The Neumann gap of a polyomino of 16 squares

· · A · · ·
· B C D E F
G H I J · ·
· K · · · ·
L M N O · ·
· · P · · ·

With ∂ψ/∂n = 0 on the boundary of these 16 unit squares, the continuum −∇² has λ₁ = 0. Bound λ₂. How good are the upper bounds from its area and moments?

Bounds are rounded outwards (lower ones down, upper ones up). Widths and ratios come from the printed bounds.

Let m be the mean of ψ on a square. Over adjacent pairs, Σ(m − m′)² ≤ ∫|∇ψ|², and the variance within the squares is at most ∫|∇ψ|²/π². Adding the variances between and within them gives 1/λ₂ ≤ 1/a + 1/π², where a is the gap of the squares' graph Laplacian.

Dropping CI and DJ leaves a tree. Join every pair of squares by its path. By Cauchy–Schwarz, 16/a is at most the largest total length of the paths through one link.

link | smaller side | sizes | each side's summed distances to it | total length
BH | ABCDEF | 6, 10 | 12, 21 | 6×10 + 10×12 + 6×21 = 306
HK | KLMNOP | 6, 10 | 11, 22 | 6×10 + 10×11 + 6×22 = 302
BC | ACDEF | 5, 11 | 7, 31 | 5×11 + 11×7 + 5×31 = 287
KM | LMNOP | 5, 11 | 6, 32 | 5×11 + 11×6 + 5×32 = 281
CD | DEF | 3, 13 | 3, 43 | 3×13 + 13×3 + 3×43 = 207
MN | NOP | 3, 13 | 2, 44 | 3×13 + 13×2 + 3×44 = 197
DE | EF | 2, 14 | 1, 56 | 2×14 + 14×1 + 2×56 = 154
HI | IJ | 2, 14 | 1, 36 | 2×14 + 14×1 + 2×36 = 114
EF | F | 1, 15 | 0, 70 | 15 + 70 = 85
NO | O | 1, 15 | 0, 58 | 15 + 58 = 73
NP | P | 1, 15 | 0, 58 | 15 + 58 = 73
IJ | J | 1, 15 | 0, 50 | 15 + 50 = 65
AC | A | 1, 15 | 0, 48 | 15 + 48 = 63
LM | L | 1, 15 | 0, 48 | 15 + 48 = 63
GH | G | 1, 15 | 0, 38 | 15 + 38 = 53

So a ≥ 8/153 and λ₂ ≥ 0.0520. The full Laplacian has the diagonal (1, 2, 4, 3, 2, 1, 1, 4, 3, 2, 2, 1, 3, 3, 1, 1). With 0.0913 taken off it, the pivots are 0.909, 1.91, 2.28, 2.47, 1.50, 0.244, 0.909, 2.12, 1.51, −0.353, 2.54, 0.909, 1.41, 2.20, 0.454, 0.00042. Only J's is negative, so a > 0.0913 and λ₂ ≥ 0.0904. From above, try a bilinear ψ with these corner values:

  ·   · −12 −11   ·   ·   ·
  ·  −7 −10 −12 −16 −19 −21
 −1  −4  −7 −11 −15 −19 −21
 −2   1  −1 −10 −12   ·   ·
 16  13  15  22  24   ·   ·
 15  16  20  22  24   ·   ·
  ·   ·  23  22   ·   ·   ·

Summed from A to P, ∫|∇ψ|² = (12 + 108 + 82 + 102 + 76 + 24 + 60 + 220 + 352 + 82 + 1192 + 28 + 154 + 184 + 24 + 24)/6 = 454, ∫ψ² = (4560 + 1818 + 3640 + 6612 + 10750 + 14412 + 102 + 382 + 2062 + 5224 + 2356 + 8110 + 9292 + 14128 + 19056 + 17040)/36 = 9962/3 and ∫ψ = 0. Without its mean, ψ gives λ₂ ≤ 0.137. On triangles of diameter h, Crouzeix–Raviart elements with Liu's correction, and conforming linear ones, give these lower and upper bounds:

h | edges | lower | upper | width/upper | time
1 | 111 | 0.102 | 0.139 | 27% | 10 ms
1/2 | 414 | 0.111 | 0.127 | 13% | 20 ms
1/4 | 1596 | 0.1157 | 0.1215 | 4.8% | 50 ms
1/8 | 6264 | 0.1174 | 0.1197 | 1.9% | 0.3 s (also bounding λ₃ to λ₆)

From the picture's lower left corner, the centroid is (5/2, 51/16), the variances of x and y are 11/6 and 1669/768, and their covariance is 5/8. So 3x + 4y, less its mean, gives λ₂ ≤ 0.378, which is 3.2 times the table's 0.1197. The disc of equal area (Szegő–Weinberger) gives 1.8412²π/16 ≤ 0.666, or 5.6 times.